A quadrilateral in the magnetic field B = 0.6

The vertices are (0, 0), (8, 0), (10, 1) and (1, 6). Bound the lowest eigenvalue λ₁ of the continuum (−i∇ − A)², with curl A = B and hard walls.

Bounds, including that on |A|, are rounded outwards (lower ones down, upper ones up). Percentages come from the printed bounds.

The flux is 0.6×33.5/2π = 3.20 quanta. Take A = B(−0.1x − 0.7y + 2.1, 0.3x + 0.1y − 0.9).

corner | A/B | squared
(0, 0) | (2.1, −0.9) | 5.22
(8, 0) | (1.3, 1.5) | 3.94
(10, 1) | (0.4, 2.2) | 5
(1, 6) | (−2.2, 0) | 4.84

So |A| ≤ 2.29B, and by the triangle inequality no √λₙ moves faster than 2.29 per unit of B. If the bound so carried for level n exceeds Ritz value n − 1, Lehmann–Goerisch restores tight lower bounds below n. Each step thus spends at least one level. At B = 0, where Lehmann–Goerisch starts the chain from Liu's bound on a higher level, 0.75120 ≤ λ₁ ≤ 0.75121. Each row carries one bound to the next field, checks it against the Ritz value below it, and encloses λ₁ there.

at the old B | new B | carried bound | Ritz | λ₁
λ₂₆ ≥ 12.43 | 0.03 | (√12.43 − 0.0687)² ≥ 11.95 | λ₂₅ ≤ 11.51 | 0.7515 to 0.7516
λ₂₃ ≥ 11.09 | 0.05 | (√11.09 − 0.0458)² ≥ 10.78 | λ₂₂ ≤ 10.56 | 0.7522 to 0.7523
λ₂₂ ≥ 10.47 | 0.08 | (√10.47 − 0.0687)² ≥ 10.03 | λ₂₁ ≤ 9.958 | 0.7538 to 0.7539
λ₂₁ ≥ 9.891 | 0.095 | (√9.891 − 0.03435)² ≥ 9.676 | λ₂₀ ≤ 9.513 | 0.7549 to 0.7550
λ₂₀ ≥ 9.444 | 0.1 | (√9.444 − 0.01145)² ≥ 9.373 | λ₁₉ ≤ 9.262 | 0.7553 to 0.7554
λ₁₉ ≥ 9.160 | 0.11 | (√9.160 − 0.0229)² ≥ 9.021 | λ₁₈ ≤ 8.941 | 0.7562 to 0.7563
λ₁₈ ≥ 8.861 | 0.115 | (√8.861 − 0.01145)² ≥ 8.792 | λ₁₇ ≤ 8.690 | 0.7567 to 0.7568
λ₁₇ ≥ 8.640 | 0.175 | (√8.640 − 0.1374)² ≥ 7.851 | λ₁₆ ≤ 7.783 | 0.7640 to 0.7641
λ₁₆ ≥ 7.724 | 0.195 | (√7.724 − 0.0458)² ≥ 7.471 | λ₁₅ ≤ 7.359 | 0.7671 to 0.7672
λ₁₅ ≥ 7.319 | 0.215 | (√7.319 − 0.0458)² ≥ 7.073 | λ₁₄ ≤ 7.015 | 0.7705 to 0.7706
λ₁₄ ≥ 6.975 | 0.225 | (√6.975 − 0.0229)² ≥ 6.854 | λ₁₃ ≤ 6.803 | 0.7723 to 0.7724
λ₁₃ ≥ 6.788 | 0.275 | (√6.788 − 0.1145)² ≥ 6.204 | λ₁₂ ≤ 6.157 | 0.7827 to 0.7828
λ₁₂ ≥ 6.135 | 0.315 | (√6.135 − 0.0916)² ≥ 5.689 | λ₁₁ ≤ 5.623 | 0.7924 to 0.7925
λ₁₁ ≥ 5.610 | 0.325 | (√5.610 − 0.0229)² ≥ 5.502 | λ₁₀ ≤ 5.435 | 0.7951 to 0.7952
λ₁₀ ≥ 5.424 | 0.385 | (√5.424 − 0.1374)² ≥ 4.802 | λ₉ ≤ 4.778 | 0.8126 to 0.8127
λ₉ ≥ 4.758 | 0.435 | (√4.758 − 0.1145)² ≥ 4.271 | λ₈ ≤ 4.224 | 0.8293 to 0.8294
λ₈ ≥ 4.219 | 0.45 | (√4.219 − 0.03435)² ≥ 4.079 | λ₇ ≤ 4.047 | 0.8347 to 0.8348
λ₇ ≥ 4.033 | 0.525 | (√4.033 − 0.17175)² ≥ 3.372 | λ₆ ≤ 3.350 | 0.8641 to 0.8642
λ₆ ≥ 3.342 | 0.57 | (√3.342 − 0.10305)² ≥ 2.975 | λ₅ ≤ 2.940 | 0.8838 to 0.8839
λ₅ ≥ 2.937 | 0.6 | (√2.937 − 0.0687)² ≥ 2.706 | λ₄ ≤ 2.488 | 0.897746 to 0.897748

After 20 steps with 681 quintic functions (5.2 s), 0.897746 ≤ λ₁ ≤ 0.897748, a width of 0.0014% of the magnetic shift, which is about 0.897748 − 0.75120 = 0.146548. Also 1.363 ≤ λ₂ ≤ 1.364 and 1.912 ≤ λ₃ ≤ 1.913. The Landau bound λ₁ ≥ B reaches 67% of λ₁, and the diamagnetic bound, which is the field-free 0.75120, reaches 84%. Uncertified, the field-free state has the position covariance C ≈ [1.38, −0.213; −0.213, 0.727], so its shift B² det C/tr C ≈ 0.164 in the best linear gauge is 1.12 times the true one.